First stop band for sound in a laminate of two layers

Longitudinal waves cross an infinite laminate of period 1, obeying −(p u′)′ = λ w u with λ = (2πν)². Its layers have thicknesses d = 0.1 and 0.9, moduli p = 2 and 10, and densities w = 3 and 12. Bound the frequencies ν₁ and ν₂ at the edges of the first gap.

Bounds are rounded outwards (lower ones down, upper ones up). Percentages come from the printed numbers, and those after “at least” are rounded down.

The edges are the two lowest antiperiodic eigenvalues λⱼ = 1/xⱼ, and by Hadamard's theorem the period's transfer matrix has (2 + tr T)/4 = Π(1 − λxⱼ). A layer with r = d/p, m = wd and φ² = λrm multiplies (u, pu′) by [[cos φ, r sin φ/φ], [−λm sin φ/φ, cos φ]]. The running product T is a power series with exact rational coefficients, shown here cut short and rounded:

through layer | r | m | T₁₁ | T₁₂ | T₂₁ | T₂₂
1 | 0.05 | 0.3 | 1 − 0.0075λ + 9.3750×10⁻⁶λ² | 0.05 − 0.000125λ | −0.3λ + 0.00075λ² | 1 − 0.0075λ + 9.3750×10⁻⁶λ²
2 | 0.09 | 10.8 | 1 − 0.5205λ + 0.047462λ² | 0.14 − 0.03968λ | −11.1λ + 1.9772λ² | 1 − 1.0335λ + 0.13185λ²

The full, unrounded product has
(2 + tr T)/4 ≈ 1 − 0.3885 λ + 0.04482806 λ² − 0.001961333 λ³ + 4.469904×10⁻⁵ λ⁴ − 6.239933×10⁻⁷ λ⁵ + …

The xⱼ are the Green's operator's eigenvalues, all positive, and Newton's identities give its traces sₙ = Σ xⱼⁿ:
s₁ = Σr Σm/4 = 0.14×11.1/4 = 0.3885
s₂ ≈ 0.3885 s₁ − 0.04482806 × 2 ≈ 0.06127613
s₃ ≈ 0.3885 s₂ − 0.04482806 s₁ + 0.001961333 × 3 ≈ 0.01227407
s₄ ≈ 0.3885 s₃ − 0.04482806 s₂ + 0.001961333 s₁ − 4.469904×10⁻⁵ × 4 ≈ 0.002604768
s₅ ≈ 0.3885 s₄ − 0.04482806 s₃ + 0.001961333 s₂ − 4.469904×10⁻⁵ s₁ + 6.239933×10⁻⁷ × 5 ≈ 0.0005676669

Since x₁ ≤ s₁, ν₁ ≥ 0.255 (Lyapunov, Krein). The ratio sₙ/sₙ₋₁ bounds x₁ from below, being a weighted mean of the xⱼ. Likewise the roots of (s₃ − xs₂)(s₅ − xs₄) = (s₄ − xs₃)² are Ritz values, and bound x₁ and x₂ from below. From these s₂ to s₅, x² − 0.314082x + 0.0204042 ≈ 0, so x₁ ≥ 0.22229 and x₂ ≥ 0.0917. Each leaves less of s₅ for the other: x₁⁵ + x₂⁵ ≤ s₅, with x₂ ≤ x₁, gives x₁ ≤ 0.22378 and x₂ ≤ 0.121. The exact traces confirm all four. Without rounding, in terms of ν = 1/(2π√x), and ending at other traces, against a true gap of about 0.1565 (uncertified, from the roots of 2 + tr T):

last trace | ν₁ | ν₂ | share of the gap proved
1 | ≥ 0.255 | ≥ 0.361 | none
2 | [0.319, 0.401] | ≥ 0.380 | none
3 | [0.331, 0.356] | ≥ 0.395 | 24.9%
4 | [0.3348, 0.3431] | [0.416, 0.786] | 46.6%
5 | [0.3364, 0.3376] | [0.459, 0.526] | 77.6%
6 | [0.336756, 0.336851] | [0.485, 0.499] | 94.7%
7 | [0.3367853, 0.3367927] | [0.4918, 0.4941] | 99.0%
8 | [0.3367875, 0.3367882] | [0.49303, 0.49343] | 99.8%
9 | [0.3367877, 0.3367879] | [0.493245, 0.493313] | 99.97%

Nine traces take 10 ms and forbid 0.3367879 < ν < 0.493245, a band 38% as wide as its central frequency. By their upper bounds, the two edges supply at least 57% and 26% of s₁, and 90% and 9.1% of s₃. The travel time is Σ√(rm) ≈ 0.122 + 0.986, so Bragg's condition gives ν ≈ 0.451, inside the gap.